Density-matrix conditions for a seven-site cluster with 10 bonds in the Hubbard model

The seven sites have one orbital each, and the 10 bonds are 1–2–3, 4–5–6, 1–3, 1–6, 2–4, 2–5, 2–6 and 2–7. The Hamiltonian is H = −Σ tᵢⱼhᵢⱼ + U Σ nᵢ↑nᵢ↓, where hᵢⱼ = Σσ (c†ᵢσ cⱼσ + h.c.) hops along a bond. The hopping tᵢⱼ is −1.5 on 2–6, and −1 on the other bonds, with U = 6.

We bound E₀, the lowest energy of this finite lattice model with five electrons and any spin, by minimizing ⟨H⟩ under conditions that every two-electron density matrix obeys. The dual solutions are verified in interval arithmetic.

Bounds are rounded outwards (lower ones down, upper ones up). Gaps, gains and their percentages come from the printed numbers, and those marked ≤ are rounded up.

The one-electron levels are −2.299, −1.535, −1, 0, 0.257, 1 and 3.577, so five free electrons leave an open shell, with one in the orbital at −1. The best determinant found gives E₀ ≤ −4.982 and a Lanczos vector of spin 1/2 over 735 determinants gives E₀ ≤ −5.770, a correlation energy of 0.788.

Averaged over spin rotations and the symmetry (1↔5, 3↔4), the one- and two-electron density matrices have 365 distinct entries, which fix ⟨H⟩ and are tied by ⟨Σnᵢ⟩ = 5 and ⟨c†c(Σnᵢ − 5)⟩ = 0. Condition D asks for ⟨A†A⟩ ≥ 0 for every combination A of products cc, which gives blocks of 28 singlet and 21 triplet pairs. Alone, it lets all 10 electron pairs take the ground state of two electrons with the one-body terms divided by 4. That energy is at least −0.9308 for a singlet and −0.9586 for a triplet, so E₀ ≥ 10×(−0.9586) = −9.5860. This puts 2.50 electrons in one orbital.

Q does the same for c†c†, and G for c†c less a constant, with 49 charge and 49 spin operators. T1 and T2 ask for ⟨A†A + AA†⟩ ≥ 0 with A made of ccc or of c†cc, in which three-electron terms cancel; T2 has 343 spin-½ and 147 spin-3/2 operators. Symmetry splits the blocks further.

conditions | largest block | seconds | E₀ ≥ | gap/correlation energy
DQ | 18 | 0.09 | −6.918 | 146%
DG | 29 | 0.2 | −6.194 | 54%
DQG | 29 | 0.2 | −6.129 | 46%
DQG + T1 | 60 | 0.5 | −6.014 | 31%
DQG + T2 terms within a bond | 41 | 0.2 | −6.128 | 45%
DQG + T2 terms on any two sites | 77 | 0.4 | −6.076 | 39%
DQG + T1 + T2 | 185 | 4.4 | −5.894 | 16%
DQG at Sᶻ = ½, without the spin average | 57 | 2.2 | −6.053 | 36%

The optima found violate the missing conditions by these lowest eigenvalues, for A with a unit vector of coefficients over distinct products of spin orbitals.

optimum | Q (singlet, triplet) | G (charge, spin) | T1 (spin ½, 3/2) | T2 (spin ½, 3/2)
D | −1.5, −0.25 | −3.8, −0.42 | −1.5, −0.25 | −3.8, −0.42
DQ | imposed | −0.16, −0.24 | −0.11, −0.080 | −0.28, −0.30
DG | −0.066, ≥ 0 | imposed | −0.086, −0.0073 | −0.12, −0.041
DQG | imposed | imposed | −0.046, −0.016 | −0.076, −0.045
DQG + T1 | imposed | imposed | imposed | −0.032, −0.032

A most violated T2 operator at the DQG optimum has 2%, 67% and 31% of its weight on one, two and three sites. Of the 0.235 that T1 and T2 gain together, T1 alone brings 49% and T2 within bonds 0.4%. Taking one block out of DQG lowers its unrounded bound by 1.594 for D's singlets, 0.190 for G's spin block, 0.065 for Q's singlets, 0.054 for D's triplets and 0.051 for G's charge block, and by under 0.001 for Q's triplets. Some of the uncertified optimal moments compare with the symmetry-averaged trial state's as follows.

moment | DQ | DQG | all five | trial state
⟨n₁⟩ | 0.744 | 0.713 | 0.711 | 0.704
⟨n₂⟩ | 0.821 | 0.784 | 0.801 | 0.803
⟨n₃⟩ | 0.669 | 0.694 | 0.674 | 0.668
⟨n₆⟩ | 0.695 | 0.712 | 0.720 | 0.720
⟨n₇⟩ | 0.658 | 0.691 | 0.708 | 0.732
⟨n₁↑n₁↓⟩ | 0.008 | 0.014 | 0.019 | 0.022
⟨n₂↑n₂↓⟩ | 0.036 | 0.061 | 0.072 | 0.078
⟨n₃↑n₃↓⟩ | 0.002 | 0.005 | 0.007 | 0.009
⟨n₆↑n₆↓⟩ | 0.009 | 0.016 | 0.021 | 0.025
⟨n₇↑n₇↓⟩ | 0.003 | 0.006 | 0.010 | 0.013
⟨h₁₂⟩ | −0.412 | −0.352 | −0.415 | −0.430
⟨h₁₃⟩ | −0.800 | −0.765 | −0.733 | −0.745
⟨h₁₆⟩ | −0.773 | −0.691 | −0.680 | −0.677
⟨h₂₃⟩ | −0.649 | −0.642 | −0.620 | −0.600
⟨h₂₆⟩ | −0.589 | −0.624 | −0.600 | −0.582
⟨S₁·S₂⟩ | −0.025 | 0.010 | −0.003 | 0.001
⟨S₁·S₃⟩ | −0.151 | −0.078 | −0.046 | −0.033
⟨S₁·S₆⟩ | −0.186 | −0.106 | −0.114 | −0.120
⟨S₂·S₃⟩ | −0.113 | −0.077 | −0.058 | −0.047
natural occupation 2 | 1.711 | 1.512 | 1.587 | 1.636
natural occupation 3 | 1.013 | 1.062 | 1.000 | 0.996
natural occupation 4 | 0.133 | 0.234 | 0.256 | 0.258

As the electron number N varies, the first three rungs give these lower bounds.

N | best determinant | trial spin | E₀ ≤ | DQ | DG | DQG | last gap/correlation energy
2 | −3.83406 | 0 | −3.91078 | −3.91079 | −3.91079 | −3.91079 | ≤0.02%
3 | −4.834 | 1/2 | −5.039 | −5.292 | −5.103 | −5.089 | 24%
4 | −5.072 | 1 | −5.682 | −6.294 | −5.915 | −5.861 | 29%
5 | −4.982 | 1/2 | −5.770 | −6.918 | −6.194 | −6.129 | 46%
6 | −4.337 | 0 | −5.099 | −6.924 | −5.819 | −5.753 | 86%
7 | −2.896 | 1/2 | −3.475 | −5.347 | −4.219 | −4.100 | 108%